A particle in a floor plan of 13 rectangles

· A B C · ·
D E F G · ·
H I J K L M

The columns are 2, 2, 3, 2, 4 and 2 wide, and the rows, from the top, 2, 3 and 2 high. Bound the lowest eigenvalue λ of the continuum −∇² in the lettered region, with ψ = 0 on its walls. How is the kinetic energy shared between the directions?

Bounds, including the ranges in percent, are rounded outwards (lower ones down, upper ones up). Gaps and those ranges come from the printed bounds.

Enlarging the region lowers λ, so the enclosing 15×7 box gives λ ≥ π²(1/225 + 1/49) ≥ 0.2452. Rounding it into a disc of the same area 71 also lowers it (Faber–Krahn), so λ ≥ 2.4048²π/71 ≥ 0.2558. Along a wall-to-wall chord of length ℓ, the kinetic energy is at least π²/ℓ² per unit probability. Summed over the axis-parallel chords through a point, 1/ℓ² is 1/225 + 1/49 = 274/11025 in I, J and K; 1/81 + 1/49 = 130/3969 in E, F and G; 1/49 + 1/49 = 2/49 in A, B and C; 1/225 + 1/25 = 2/45 in H; 1/81 + 1/25 = 106/2025 in D; 1/225 + 1/4 = 229/900 in L and M. So λ ≥ 274π²/11025 ≥ 0.2452.

The inscribed 7×7 rectangle ABCEFGIJK gives λ ≤ 2π²/49 ≤ 0.4029. A better trial state mixes the normalized ground states of two rectangles, each extended by zero: u₁ on ABCEFGIJK (7×7, level 0.4029) and u₂ on DEFGHIJK (9×5, level 0.5167). Where they overlap, (∫uᵢuⱼ, ∫∇uᵢ·∇uⱼ) is (0.784, 0.254) for u₁u₂. These are rounded to the safe side, and ψ = 5u₁ + 2u₂ has ∫ψ² ≥ 44.68 and ∫|∇ψ|² ≤ 17.2193, so λ ≤ 0.3854.

Hersch's method gives each shared edge its own number p, and adds p∫ψ² over that edge to the energy on one side and −p∫ψ² on the other, which changes nothing in total. Each rectangle then separates into intervals with these Robin coefficients at their ends (∞ at walls), and λ is at least the lowest rectangle's level. The table gives each interval's two coefficients and its ground state, with rounded constants and coordinates measured within the rectangle, and adds up the exact levels, each rounded down.

rectangle | x ends: ground state | y ends: ground state | level ≥
A | (∞, −0.169): sin(0.660x) | (−0.56, ∞): sinh(0.304(2−y)) | 0.4356 − 0.0922 = 0.3434
B | (0.169, 0.405): cos(0.398x − 0.40) | (−0.37, ∞): sin(0.430(2−y)) | 0.1586 + 0.1851 = 0.3437
C | (−0.405, ∞): sin(0.370(2−x)) | (−0.354, ∞): sin(0.455(2−y)) | 0.1372 + 0.2066 = 0.3438
D | (∞, −0.582): sinh(0.357x) | (0.365, ∞): sin(0.686(3−y)) | −0.1272 + 0.4712 = 0.3440
E | (0.582, −0.134): sin(0.334x + 0.52) | (0.319, 0.56): cos(0.482y − 0.58) | 0.1116 + 0.2320 = 0.3436
F | (0.134, 0.382): cos(0.377x − 0.34) | (0.345, 0.37): cos(0.448y − 0.66) | 0.1424 + 0.2011 = 0.3435
G | (−0.382, ∞): sin(0.411(2−x)) | (0.259, 0.354): cos(0.419y − 0.55) | 0.1688 + 0.1752 = 0.3440
H | (∞, −0.394): sin(0.390x) | (∞, −0.365): sin(0.438y) | 0.1524 + 0.1919 = 0.3443
I | (0.394, −0.097): cos(0.303x − 0.92) | (∞, −0.319): sin(0.503y) | 0.0916 + 0.2526 = 0.3442
J | (0.097, 0.359): cos(0.354x − 0.27) | (∞, −0.345): sin(0.468y) | 0.1250 + 0.2185 = 0.3435
K | (−0.359, 1.457): sin(0.122(2−x) + 0.084) | (∞, −0.259): sin(0.573y) | 0.0149 + 0.3285 = 0.3434
L | (−1.457, 1.465): sinh(1.46(4−x) + 3.0) | (∞, ∞): sin(πy/2) | −2.1229 + 2.4674 = 0.3445
M | (−1.465, ∞): sinh(1.46(2−x)) | (∞, ∞): sin(πy/2) | −2.1211 + 2.4674 = 0.3463

Hence λ ≥ 0.3434, set by A and K. Subdividing tightens this. Each row below uses the optimal p on its grid for the lower bound, and Rayleigh–Ritz with piecewise biquadratic functions for the upper one. Graded parts grow as 1:3:5:… from both ends.

parts per side | numbers p | functions | lower | upper | gap/upper | time
1 | 17 | 35 | 0.3437 | 0.3536 | 2.8% | 8 ms
2 equal | 86 | 173 | 0.3470 | 0.3522 | 1.5% | 20 ms
4 equal | 380 | 761 | 0.3492 | 0.3518 | 0.74% | 40 ms
8 equal | 1592 | 3185 | 0.3504 | 0.3516 | 0.34% | 0.1 s
8 graded | 1592 | 3185 | 0.35089 | 0.35145 | 0.16% | 0.1 s
16 graded | 6512 | 13025 | 0.35126 | 0.35143 | 0.048% | 0.9 s

The certificate's 0.3434 closes 92% of the gap between Faber–Krahn's 0.2558 and the upper bound 0.35143.

Let T be the ground state's kinetic energy along the x axis. Multiplying that term by t is the same as dividing lengths along the axis by √t, and the new level is at most 0.35143 + (t − 1)T.

t | lower | upper | hence
0.25 | 0.24347 | 0.24356 | T ≤ 0.144
0.64 | 0.30093 | 0.30112 | T ≤ 0.141
0.81 | 0.32486 | 0.32510 | T ≤ 0.140
1.21 | 0.37979 | 0.38011 | T ≥ 0.135
1.44 | 0.41075 | 0.41111 | T ≥ 0.134
4 | 0.73896 | 0.73971 | T ≥ 0.129

With 0.35126 ≤ λ ≤ 0.35143, T is 38% to 40% of λ along x (the best trial state has 39.1%).